Bosons with pair hopping on the ladder with unequal legs at filling 1

Each site of the infinite ladder with unequal legs (one leg of A sites and one of B sites) holds any number of bosons, n = b†b. An A site (1/2 of all) has 2 AA bonds and 1 rung bond, and a B site has 2 BB bonds and 1 rung bond.
H = −Σ_AA K_ij − 2 Σ_BB K_ij − Σ_rung K_ij + Σ u_i, with K_ij = b_i†b_j + (1/8)b_i†²b_j² + h.c. and u = (3/2)n(n − 1), to which B sites add (2/3)n.
Bound e, the lowest energy per site at mean density ⟨n⟩ = 1.

Bounds and percentage ranges are rounded outwards (lower ends down, upper ends up), and the tail's coefficients down. Gaps and other percentages come from the printed numbers.

Anderson's bound writes H as a sum of overlapping cluster Hamiltonians h, each at least its lowest level. A chemical potential handles the density: replacing u by v = u + 2.6n shifts e by 2.6. Each h conserves N = Σ n, so small N can be diagonalized (levels at or near the minimum are rounded down, to certified floors). For the tail of large N, h is bounded by a sum of one-site floors, since K_ij ≤ κ_i + κ_j with κ = (7/8)n + (1/8)n².
An AA bond has h = −K₁₂ + (1/3)(v₁ + v₂). On |1, 1⟩, |2, 0⟩ (symmetrized) it is [26/15, −2; −2, 149/60]. For N = 0…2 the lowest levels are 0, −0.1334, 0.073. For whole n the floor is 0.375n² − (61/120)n ≥ 0.6n − 11/15 on each end, so h ≥ 0.6N − 22/15, which is at least 0.3333 from N = 3 on.
A BB bond has h = −2K₁₂ + 0.4(v₁ + v₂). On |1, 1⟩, |2, 0⟩ (symmetrized) it is [196/75, −4; −4, 497/150]. For N = 0…4 the lowest levels are 0, −0.693, −1.052, −1.0643, −0.728. For whole n the floor is 0.35n² − (313/300)n ≥ 0.7n − 313/150 on each end, so h ≥ 0.7N − 313/75, which is at least −0.6734 from N = 5 on.
A rung bond, from A to B, has h = −K₁₂ + (1/3)v₁ + 0.2v₂. On |0, 2⟩, |1, 1⟩, |2, 0⟩ it is [143/75, −√2, −1/4; −√2, 1.52, −√2; −1/4, −√2, 41/15]. For N = 0…3 the lowest levels are 0, −0.246, −0.2503, −0.001. For whole n the floor is 0.375n² − (61/120)n ≥ 0.6n − 11/15 on A and 0.175n² − (313/600)n ≥ 0.6n − 1.79 on B, so h ≥ 0.6N − 757/300, which is at least −0.1234 from N = 4 on.
So e ≥ −2.6 + 1/2 × (−0.1334) + 1/2 × (−1.0643) + 1/2 × (−0.2503) ≥ −3.324.

For the star of bonds around an A site, let h be 0.42u + 0.87n at the centre, plus the mean of 0.25u + 0.7n − K over its 2 AA neighbours, plus 0.03u + 0.12n − 0.26K for its rung neighbour. For N = 0…6 the lowest levels are 0, −0.212, −0.328, −0.3781, −0.373, −0.317, −0.211, and none is below −0.057 from there to N = 16. For whole n the floor is 0.4725n² − 0.8625n ≥ 0.2n − 0.59 on the centre, 0.125n² − 0.275n ≥ 0.2n − 0.45 on each of 2 tips and 0.0125n² − 0.1325n ≥ 0.2n − 2.21 on one tip, so h ≥ 0.2N − 3.7, which is at least −0.3 from N = 17 on.
For the star of bonds around a B site, let h be 0.6u + 0.96n at the centre, plus the mean of 0.37u + 1.06n − 2K over its 2 BB neighbours, plus 0.33u + 0.57n − 0.74K for its rung neighbour. For N = 0…9 the lowest levels are 0, −0.64, −1.084, −1.37, −1.512, −1.5136, −1.377, −1.103, −0.693, −0.146. For whole n the floor is 0.5575n² − 1.9375n ≥ 0.58n − 2.805 on the centre, 0.1525n² − 0.49917n ≥ 0.58n − 1.87668 on each of 2 tips and 0.4025n² − 0.5725n ≥ 0.58n − 0.75 on one tip, so h ≥ 0.58N − 7.30836, which is at least −1.5084 from N = 10 on.
The stars add up to H with u replaced by u + 2.14n, so e ≥ −2.14 + 1/2 × (−0.3781) + 1/2 × (−1.5136) ≥ −3.086.

Trial states bound e from above. The best Gutzwiller product of one-site states that was found has probabilities P(0), P(1), … ≈ 0.416, 0.434, 0.129, 0.019, 0.002, <0.001, … with |⟨b⟩| = 0.86 on A, and 0.235, 0.411, 0.252, 0.082, 0.017, 0.003, <0.001, … with |⟨b⟩| = 1.11 on B. From its unrounded amplitudes, on-site energy 1.6573 and hopping −4.5677 give e ≤ −2.910. Products of clusters of 2 sites, holding 1/2 of the AA bonds and 1/2 of the BB bonds, give −2.922. Matrix-product states of bond dimension 2, 4, 8 and 12 give −2.955, −2.969, −2.971 and −2.971.

In the table, a cluster's bonds first have equal weights within a class, each with its share of its ends. Then each u, n and bond gets its own weight. The chemical potential is optimized for every entry. Sectors up to the listed N are certified one by one, on symmetric states, which hold the lowest level by Perron–Frobenius. A double star is a bond and every bond that touches it. 'With all neighbours' adds every adjacent site, and all bonds among them. An asterisk means that the tail's floor is reached, so a higher N could do better. Gaps from the reweighted bounds to −2.971 are relative to T = 4.53, the size of the hopping energy in the matrix-product state.
clusters | sites | N ≤ | states in the largest sector | e ≥ (equal) | e ≥ (reweighted) | gap | seconds
bonds | 2, 2, 2 | 24 | 25 | −3.324 | −3.240* | 5.9% | 0.3
stars | 4, 4 | 21 | 1078 | −3.127 | −3.084* | 2.5% | 3
4-rings | 4 | 10 | 146 | −3.122 | −3.122 | 3.3% | 0.09
double stars | 6, 6, 6 | 23 | 49140 | −3.073 | −3.038* | 1.5% | 110
two 4-rings on one bond | 6 | 15 | 7872 | −3.054 | −3.049 | 1.7% | 2
bonds with all neighbours | 6, 6, 6 | 23 | 49504 | −3.057 | −3.036* | 1.4% | 160

For the bonds with all neighbours, leaving the weights of n, of u or of the bonds unoptimized gives −3.043, −3.049 or −3.047. With all weights free, also making equivalent sites agree on every P(n) up to n = 4 adds nothing visible. Thus −3.036 ≤ e ≤ −2.971, and the Gutzwiller bound is too high by 1.3% to 2.8% of T.

With the hopping scaled by s, using reweighted two 4-rings on one bond:
s | e ≥ | Gutzwiller e ≤ | its largest |⟨b⟩|
1/4 | −0.019 | 0.097 | 0.85
1/2 | −0.900 | −0.763 | 0.99
3/4 | −1.939 | −1.796 | 1.06
5/4 | −4.204 | −4.074 | 1.15
As e is concave in s, the true hopping energy at s = 1 is at least (−4.204 + 2.971)/0.25 = −4.932 and at most (−2.971 + 0.9)/0.5 = −4.142.